Bosons with pair hopping on the dice lattice at filling 1/2

Each site of the infinite dice lattice (a triangular array of A sites, with a B site in every triangle joined to its corners) holds any number of bosons, n = b†b. An A site (1/3 of all) has 6 neighbours, and a B site has 3 neighbours.
H = −Σ_⟨ij⟩ K_ij + Σ u_i, with K_ij = b_i†b_j + 0.2b_i†²b_j² + h.c. and u = 2n(n − 1).
Bound e, the lowest energy per site at mean density ⟨n⟩ = 1/2.

Bounds and percentage ranges are rounded outwards (lower ends down, upper ends up). Gaps and other percentages come from the printed numbers.

Anderson's bound writes H as a sum of overlapping cluster Hamiltonians h, each at least its lowest level. A chemical potential handles the density: replacing u by v = u + 3.2n shifts e by 1.6. Each h conserves N = Σ n, so small N can be diagonalized (levels at or near the minimum are rounded down, to certified floors). For the tail of large N, h is bounded by a sum of one-site floors, since K_ij ≤ κ_i + κ_j with κ = 0.8n + 0.2n².
A bond, from A to B, has h = −K₁₂ + (1/6)v₁ + (1/3)v₂. On |0, 2⟩, |1, 1⟩, |2, 0⟩ it is [52/15, −√2, −0.4; −√2, 1.6, −√2; −0.4, −√2, 26/15]. For N = 0…4 the lowest levels are 0, −0.235, −0.225, 0.044, 0.574. For whole n the floor is (2/15)n² − 0.6n ≥ 0.6n − 8/3 on A and (7/15)n² − 0.4n ≥ 0.6n − 8/15 on B, so h ≥ 0.6N − 3.2, which is at least −0.2 from N = 5 on. So e ≥ −1.6 + 2 × (−0.235) ≥ −2.070.

For the star of bonds around an A site, let h be u + 3.16n at the centre, plus the mean of 2u + 6.32n − 6K over its 6 neighbours. For N = 0…6 the lowest levels are 0, −0.56, −0.889, −1.0433, −1.042, −0.893, −0.599, and none is below −0.162 from there to N = 11. For whole n the floor is 0.8n² − 3.64n ≥ 0.9n − 6.42 on the centre and (7/15)n² − (31/75)n ≥ 0.9n − 127/150 on each of 6 tips, so h ≥ 0.9N − 11.5, which is at least −0.7 from N = 12 on. The stars add up to H with u replaced by u + 3.16n, so e ≥ −1.58 + 1/3 × (−1.0433) ≥ −1.928.

Trial states bound e from above. The best Gutzwiller product of one-site states that was found has probabilities P(0), P(1), … ≈ 0.463, 0.411, 0.110, 0.015, 0.001, <0.001, … with |⟨b⟩| = 0.82 on A, and 0.644, 0.307, 0.045, 0.004, <0.001, … with |⟨b⟩| = 0.64 on B. From its unrounded amplitudes, on-site energy 0.374 and hopping −2.227 give e ≤ −1.853. Products of clusters of 2 and 1 sites, holding 1/6 of the bonds, give −1.854. Those of 4 sites, holding 5/12 of the bonds, give −1.857.

In the table, a cluster's bonds first have equal weights within a class, each with its share of its ends. Then each u, n and bond gets its own weight. The chemical potential is optimized for every entry. Sectors up to the listed N (lower for a row's smaller clusters) are certified one by one, on symmetric states, which hold the lowest level by Perron–Frobenius. Gaps from the reweighted bounds to −1.857 are relative to T = 2.22, the size of the hopping energy in the cluster product.
clusters | sites | N ≤ | states in the largest sector | e ≥ (equal) | e ≥ (reweighted) | gap | seconds
bonds | 2 | 24 | 25 | −2.069 | −2.069 | 9.5% | 0.1
4-rings | 4 | 10 | 91 | −1.960 | −1.960 | 4.6% | 0.07
two 4-rings on one bond | 6 | 15 | 7872 | −1.928 | −1.926 | 3.1% | 2
stars | 7, 4 | 27 | 5353 | −1.936 | −1.928 | 3.2% | 3

Once averaged over the lattice's symmetries, a state has the same ⟨n⟩, ⟨u⟩ and ⟨K⟩ throughout each class, and reweighting exploits that. The optimum of the equally weighted two 4-rings on one bond has these uncertified averages:
part | averages | its best share of the class's u or K
α: 1 A site of degree 3 | ⟨n⟩ = 0.69, ⟨u⟩ = 0.49 | 0.51
β: 1 B site of degree 3 | ⟨n⟩ = 0.41, ⟨u⟩ = 0.17 | 0.71
γ: 2 B sites of degree 2 | ⟨n⟩ = 0.41, ⟨u⟩ = 0.16 | 0.29
δ: 2 A sites of degree 2 | ⟨n⟩ = 0.68, ⟨u⟩ = 0.46 | 0.49
1 bond α–β | ⟨K⟩ = 1.10 | 0.28
2 bonds α–γ | ⟨K⟩ = 1.10 | 0.21
2 bonds β–δ | ⟨K⟩ = 1.09 | 0.41
2 bonds δ–γ | ⟨K⟩ = 1.10 | 0.10
After reweighting, ⟨u⟩ = 0.48 on A sites, ⟨u⟩ = 0.17 on B sites and ⟨K⟩ = 1.10 on bonds. Leaving the weights of n, of u or of the bonds unoptimized gives −1.928, −1.928 or −1.928. With all weights free, also making equivalent sites agree on every P(n) up to n = 4 adds nothing visible. At the reweighted optimum (−1.926) the 6-site cluster has N = 3 and 4 with weights 0.72 and 0.28. Thus −1.926 ≤ e ≤ −1.857, and the Gutzwiller bound is too high by 0.18% to 3.3% of T.

With the hopping scaled by s, using reweighted two 4-rings on one bond:
s | e ≥ | Gutzwiller e ≤ | its largest |⟨b⟩|
1/4 | −0.383 | −0.327 | 0.67
1/2 | −0.861 | −0.785 | 0.76
3/4 | −1.383 | −1.305 | 0.80
5/4 | −2.480 | −2.416 | 0.83
As e is concave in s, the true hopping energy at s = 1 is at least (−2.48 + 1.857)/0.25 = −2.492 and at most (−1.857 + 0.861)/0.5 = −1.992.